Cutting planes from counting electrons and coupling spins: 7 electrons in 6 orbitals of the radical CO[C](F)OC

The radical C₃H₆FO₂ (SMILES CO[C](F)OC, with its heavy atoms numbered from the left). Bond lengths in Å: O5–C6 1.41; C6–H11 1.09. We keep 7 electrons in 6 localized ROHF/6-31G* orbitals of the doublet, and freeze the other 42. Filled in the mean field: 1 = σ(O5–C6), 2 = σ(C6–H11), 3 = p(O5). Half filled: 4 = sp(C3). Empty: 5 = σ*(O5–C6), 6 = σ*(C6–H11).

H = Σ h_pq E_pq + ½ Σ (pq|rs)(E_pq E_rs − δ_qr E_ps), where E_pq = a_p†a_q + b_p†b_q, and a and b annihilate up and down electrons. Our bounds are for this finite model, defined by these rounded integrals, with h_pq = h_qp, (pq|rs) = (qp|rs) = (rs|pq) and all others zero. Repulsion integrals under 5 were replaced by their mean field. All energies are in millihartree.
h11 = −4075, h22 = −2903, h33 = −3385, h44 = −2049, h55 = −2829, h66 = −2019, h12 = −130, h13 = −12, h14 = 59, h15 = −306, h16 = −15, h23 = −2, h24 = −1, h25 = 135, h26 = −265, h34 = 193, h56 = 65
(11|11) = 828, (11|22) = 389, (11|33) = 627, (11|44) = 313, (11|55) = 684, (11|66) = 393, (22|22) = 704, (22|33) = 279, (22|44) = 181, (22|55) = 446, (22|66) = 641, (33|33) = 726, (33|44) = 355, (33|55) = 521, (33|66) = 279, (44|44) = 608, (44|55) = 274, (44|66) = 186, (55|55) = 655, (55|66) = 450, (66|66) = 636
(12|12) = 10, (13|13) = 54, (14|14) = 7, (15|15) = 172, (16|16) = 11, (25|25) = 25, (26|26) = 157, (34|34) = 30, (35|35) = 22, (56|56) = 25
(11|12) = 14, (11|14) = −25, (11|15) = 107, (11|25) = −37, (11|26) = 85, (11|34) = −69, (11|56) = −20, (22|12) = 14, (22|14) = −5, (22|15) = −79, (22|16) = 22, (22|25) = −10, (22|34) = −22, (22|56) = −17, (33|14) = −13, (33|15) = 163, (33|16) = −7, (33|25) = −26, (33|26) = 40, (33|34) = −75, (33|56) = −15, (44|13) = 6, (44|15) = 44, (44|16) = −7, (44|25) = −7, (44|26) = 25, (44|34) = 51, (44|46) = 8, (55|12) = 12, (55|14) = −18, (55|15) = 21, (55|25) = −24, (55|26) = 108, (55|34) = −54, (55|56) = −9, (66|12) = 9, (66|14) = −6, (66|15) = −82, (66|16) = 16, (66|25) = −5, (66|26) = −10, (66|34) = −21, (66|56) = −10
(12|15) = −8, (12|16) = 9, (12|25) = −14, (12|26) = 8, (12|56) = −13, (13|14) = −13, (13|35) = 28, (13|45) = −7, (14|35) = −6, (15|16) = −8, (15|26) = −35, (15|34) = −26, (15|45) = −6, (15|56) = −7, (16|25) = −12, (16|56) = −15, (25|26) = −7, (25|56) = 21, (26|56) = 6, (35|45) = −5

How far can a lower bound on the energy E of the lowest doublet be raised by linear inequalities that can be derived by hand, with no new matrix conditions? The variational 2-RDM (two-electron reduced density matrix) lower bound, or bootstrap, is a semidefinite program. Its unknowns are the one- and two-body moments (expectation values), and it minimizes ⟨H⟩ under conditions that the true state meets. The moments that it finds, the minimizer, need not be those of any state. They can be taken real, and averaged over spin rotations. For an open shell, averaging over rotations makes the program smaller but the bound weaker. We start with the sum rules ⟨N⟩ = 7, ⟨E_pq N⟩ = 7⟨E_pq⟩ and ⟨S²⟩ = ¾, and with ⟨O†O⟩ ≥ 0 for every O that removes two electrons (the P condition), adds two (Q) or moves one (G). At each step we try several further conditions, and keep the cheapest that gains at least half as much as the best.

For orbital 1, say, n1 = E11, m1 = 2 − n1, q1 = n1 − 1, S1 is its spin, and z1, s1 and d1 project on zero, single and double occupation. A configuration lists the number of electrons in each orbital. The upper bound comes from a trial state, here the lowest doublet eigenvector, at −13835.166. Its main configurations, with their weights rounded down, are 222100 98.3%, 202102 0.79%, 022120 0.65%, 112111 0.07%, 121210 0.03%. Numbers are computed in floating point unless they are called proved. Proved bounds are rounded outwards. Unproved energies and gains can be off by 1 in their last digit, as we round them so that they add up. Working uses the printed numbers, an expectation value given without working uses the unrounded moments, and a 0 may be a small number rounded.

Step 1. P, Q and G give −13836.608, which leaves a gap of 1.442. We show a few of the moments, rounded, in units of 10⁻⁵. We mostly pick ones that differ a lot from the trial state's, or that a test below depends on.
moment | meaning | trial state | minimizer
z2 | σ(C6–H11) empty | 818 | 886
m2n5 | holes in σ(C6–H11) times electrons in σ*(O5–C6) | 161 | 633
m2n6 | holes in σ(C6–H11) times electrons in σ*(C6–H11) | 3304 | 3534
S1·S2 | spin correlation of σ(O5–C6) and σ(C6–H11) | −48 | −39
S1·S4 | spin correlation of σ(O5–C6) and sp(C3) | 0 | 314
S4·S6 | spin correlation of sp(C3) and σ*(C6–H11) | 0 | −400
E51² | a pair from σ(O5–C6) to σ*(O5–C6) | −16218 | −16665
Against the trial state, the minimizer changes the terms of H that move no electrons by +1.58. Among the others, it saves most on moving a pair from σ(O5–C6) to σ*(O5–C6) (−0.77), then a pair from σ(C6–H11) to σ*(C6–H11) (−0.74), then two electrons from σ(O5–C6) and σ(C6–H11) to σ*(O5–C6) and σ*(C6–H11) (−0.54).

To find the numbered tests, we scan thousands of simple inequalities at the minimizer, and pick a few that it breaks, favouring short ones with a large estimated gain. For contrast, we sometimes add one that it meets.

(1) The spin of σ(C6–H11) can't pair fully with σ(O5–C6) and σ*(C6–H11) at once. They have spin j ≤ 1, and its product with a spin ½ is at least −(j + 1)/2. So S2·(S1 + S6) ≥ −s2.
⟨s2 + S1·S2 + S2·S6⟩ = 26 + (−39) + (−23) = −36, which is impossible. The trial state gives 3.8.

(2) An odd number of electrons in σ(C6–H11), σ*(O5–C6) and σ*(C6–H11) leaves a net spin. With Y = m2 − n5 − n6 + 1 and T = S2 + S5 + S6, Y + 2Tz is odd, so its square is at least 1, and averaging over rotations gives 3Y² + 4T² ≥ 3.
⟨Y²⟩ = ⟨1 + 3 m2 − n5 − n6 + 2 z2 + 2 d5 + 2 d6 − 2 m2n5 − 2 m2n6 + 2 n5n6⟩ = 100000 + 3(1798) − 1609 − 1792 + 2(886) + 2(769) + 2(867) − 2(633) − 2(3534) + 2(397) = 99497
⟨T²⟩ = ⟨¾ s2 + ¾ s5 + ¾ s6 + 2 S2·S5 + 2 S2·S6 + 2 S5·S6⟩ = ¾(26) + ¾(71) + ¾(58) + 2(22) + 2(−23) + 2(−27) ≈ 60
⟨3Y² + 4T² − 3⟩ = 3(99497) + 4(60) − 300000 = −1269, which is impossible. The trial state gives 2.2.

(3) The spin of sp(C3) can couple to σ(O5–C6) only while that holds one electron, and S1·S4 is −¾ in a singlet and ¼ in a triplet. So S1·S4 ≤ ¼ s1.
⟨¼ s1 − S1·S4⟩ = ¼(142) − 314 = −278.5, which is impossible. The trial state gives 33.

(4) Let F be the part of H on σ(O5–C6), sp(C3) and σ*(O5–C6), with the mean field of electrons outside (2 in orbital 2, 2 in orbital 3), which makes h11 = −2107, h44 = −1007, h55 = −942, h14 = 23, h15 = −152 and h45 = 0.
Diagonalizing it for each number of electrons and spin that can occur there, and rounding down to eighths, shows that F is at least: (0, 0) 0, (1, ½) −2127, (2, 0) −3401.75, (2, 1) −2818.25, (3, ½) −3788.25, (3, 3/2) −2964, (4, 0) −3572.5, (4, 1) −3247.375, (5, ½) −2756.5, (6, 0) −1295.
With X = n1 + n4 + n5 − 3 and T = S1 + S4 + S5, it follows that F ≥ L = −3995.25 − 121 X + 318 X² + 275 T². This is a subsystem constraint.
As plain numbers, the minimizer has ⟨F⟩ = −3786.147, ⟨X⟩ = 0.00118, ⟨X²⟩ = 0.00221 and ⟨T²⟩ = 0.75518, so ⟨F − L⟩ = −3786.147 + 3995.25 + 121(0.00118) − 318(0.00221) − 275(0.75518) = 0.8685, so it holds. The trial state gives 2.3.

A triangle inequality says that the probabilities of an occupation pattern on three spin orbitals and of its opposite have a nonnegative sum.
A condition's cost is its number of Lagrange multipliers: one for an equation or inequality, and r(r + 1)/2 for each spin block with r rows, which makes 2034 for P, Q and G. Its gain is the rise in the bound when we add it and solve again.
condition | cost | gain
(1) alone | 1 | 0.037
(2) alone | 1 | 0.097
(3) alone | 1 | 0.028
(2) for every choice of orbitals | 20 | 0.102
(3) for every choice of orbitals | 30 | 0.071
(1) for every choice of orbitals | 60 | 0.064
all triangle inequalities | 440 | 0.130
We keep (2) alone, and the gap falls to 1.345.

Step 2.
moment | meaning | trial state | minimizer
z2 | σ(C6–H11) empty | 818 | 878
S1·S2 | spin correlation of σ(O5–C6) and σ(C6–H11) | −48 | −37
S1·S4 | spin correlation of σ(O5–C6) and sp(C3) | 0 | 308
S4·S6 | spin correlation of sp(C3) and σ*(C6–H11) | 0 | −516
E51² | a pair from σ(O5–C6) to σ*(O5–C6) | −16218 | −16625

(5) An odd number of electrons in σ(O5–C6) leaves a net spin. With Y = m1 − 1 and T = S1 + 2 S2, Y + 2Tz is odd, so 3Y² + 4T² ≥ 3.
⟨Y²⟩ = ⟨1 − m1 + 2 z1⟩ = 100000 − 1543 + 2(702) = 99861
⟨T²⟩ = ⟨¾ s1 + 3 s2 + 4 S1·S2⟩ = ¾(139) + 3(29) + 4(−37) ≈ 43
⟨3Y² + 4T² − 3⟩ = 3(99861) + 4(43) − 300000 = −245, which is impossible. The trial state gives 252. Mixing in 245/497 ≈ 49% of the trial state would repair it, so alone it can close at most that much of the gap.

(6) While σ*(C6–H11) holds one electron, the other orbitals have spin 0 or 1, to make ½ in all. Then S6·S = ½(S² + S6² − (S − S6)²) is ¾ or −¼. So S6·S ≥ −¼ s6.
⟨S6·S⟩ = ⟨¾ s6 + S1·S6 + S2·S6 + S3·S6 + S4·S6 + S5·S6⟩ = ¾(62) + 28 + (−23) + 1 + (−516) + (−14) = −477.5
⟨¼ s6 + S6·S⟩ = ¼(62) + (−477.5) = −462, which is impossible. The trial state gives 19.3.

(7) Let T = S2 + S4 + S5 + S6, the spin of σ(C6–H11), sp(C3), σ*(O5–C6) and σ*(C6–H11), and X = s4 − s2 − s5 − s6. If just 4 is singly occupied, X = 1 and a spin is left over, so T² ≥ ¾. Otherwise X ≤ 0. So T² ≥ ¾X.
⟨T² − ¾X⟩ = ⟨(3/2) s2 + (3/2) s5 + (3/2) s6 + 2 S2·S4 + 2 S2·S5 + 2 S2·S6 + 2 S4·S5 + 2 S4·S6 + 2 S5·S6⟩ = (3/2)(29) + (3/2)(75) + (3/2)(62) + 2(245) + 2(21) + 2(−23) + 2(−41) + 2(−516) + 2(−14) = −407, which is impossible. The trial state gives 309. So alone it can close at most 407/716 ≈ 57% of the gap.

condition | cost | gain
(5) alone | 1 | 0.012
(6) alone | 1 | 0.003
(7) alone | 1 | 0.013
(6) for every choice of orbitals | 6 | 0.017
(5) for every choice of orbitals | 30 | 0.024
(3) for every choice of orbitals | 30 | 0.048
all triangle inequalities | 440 | 0.033
We keep (3) for every choice of orbitals, and the gap falls to 1.297.

Step 3.
moment | meaning | trial state | minimizer
z2 | σ(C6–H11) empty | 818 | 882
m2n5 | holes in σ(C6–H11) times electrons in σ*(O5–C6) | 161 | 500
m2n6 | holes in σ(C6–H11) times electrons in σ*(C6–H11) | 3304 | 3524
n5n6 | electrons in σ*(O5–C6) times electrons in σ*(C6–H11) | 102 | 466
E62² | a pair from σ(C6–H11) to σ*(C6–H11) | −17860 | −18333

(8) W = 2 S2·S6 + S1·S2 vanishes unless σ(C6–H11) has an unpaired electron. If only orbital 6 has one too, W ≥ −3/2, and if only 1 has, W ≥ −¾. If both have, W is ¾ in the quartet and −¾ ± ½√3 in the doublets. So, rounding down, W ≥ −(13/8) s2.
⟨(13/8) s2 + 2 S2·S6 + S1·S2⟩ = (13/8)(26) + 2(−23) + (−22) = −25.75, which is impossible. The trial state gives 23.6. So alone it can close at most 25.75/49.35 ≈ 52% of the gap.

(9) An odd number of electrons in σ(C6–H11), sp(C3) and σ*(C6–H11) leaves a net spin. With Y = m2 − q4 − n6 and T = S2 + S4 + S6, Y + 2Tz is odd, so 3Y² + 4T² ≥ 3.
⟨Y²⟩ = ⟨1 + m2 + n6 + 2 z2 − s4 + 2 d6 − 2 m2q4 − 2 m2n6 + 2 q4n6⟩ = 100000 + 1790 + 1788 + 2(882) − 99935 + 2(863) − 2(−18) − 2(3524) + 2(−30) = 61
⟨T²⟩ = ⟨¾ s2 + ¾ s4 + ¾ s6 + 2 S2·S4 + 2 S2·S6 + 2 S4·S6⟩ = ¾(26) + ¾(99935) + ¾(62) + 2(6) + 2(−23) + 2(−55) ≈ 74873
⟨3Y² + 4T² − 3⟩ = 3(61) + 4(74873) − 300000 = −325, which is impossible. The trial state gives 409. So alone it can close at most 325/734 ≈ 44% of the gap.

condition | cost | gain
(8) alone | 1 | 0.022
(9) alone | 1 | 0.001
(9) for every choice of orbitals | 20 | 0.001
(5) for every choice of orbitals | 30 | 0.005
(8) for every choice of orbitals | 120 | 0.023
all triangle inequalities | 440 | 0.008
We keep (8) alone, and the gap falls to 1.275.

One more scan finds no promising inequality that differs much from the earlier tests, so we stop.

Erdahl's T1 condition is ⟨O†O + OO†⟩ ≥ 0 for any sum O of products of three annihilators. The three-body terms cancel. T2 is like T1, but for products of a creator followed by two annihilators. T2′ extends T2 by letting each of its two squares add its own single annihilators, on any of the same orbitals, to O.
These three additions cost 32, and close 12% of the gap. Leaving out each addition in turn would lose 0.089, 0.041 and 0.022. For comparison, P, Q and G would leave 0.199 with all of T1 at a cost of 2695, or 0.006 with all of T2′ at a cost of 30201. On top of all of T2′, our inequalities would add next to nothing.

For the member of the multiplet with Sz = S, which S₊ annihilates, instead of the average over rotations, P, Q and G alone would cost 5772 and leave an energy gap of 1.101.

For the conditions that we kept, the Lagrange multipliers write H as a constant plus terms with nonnegative expectation values (a sum-of-squares certificate, too long to print). Rounding them and the trial state, checking in exact arithmetic and rounding the result outwards proves −13836.441 ≤ E ≤ −13835.165.
Evaluating the certificate in the trial state shows where the remaining gap is, rounded so as to add up: 0.125 in P, 0.225 in Q, 0.885 in G, 0.011 in (3) for every choice of orbitals and 0.029 in (8). The other condition has under 0.001.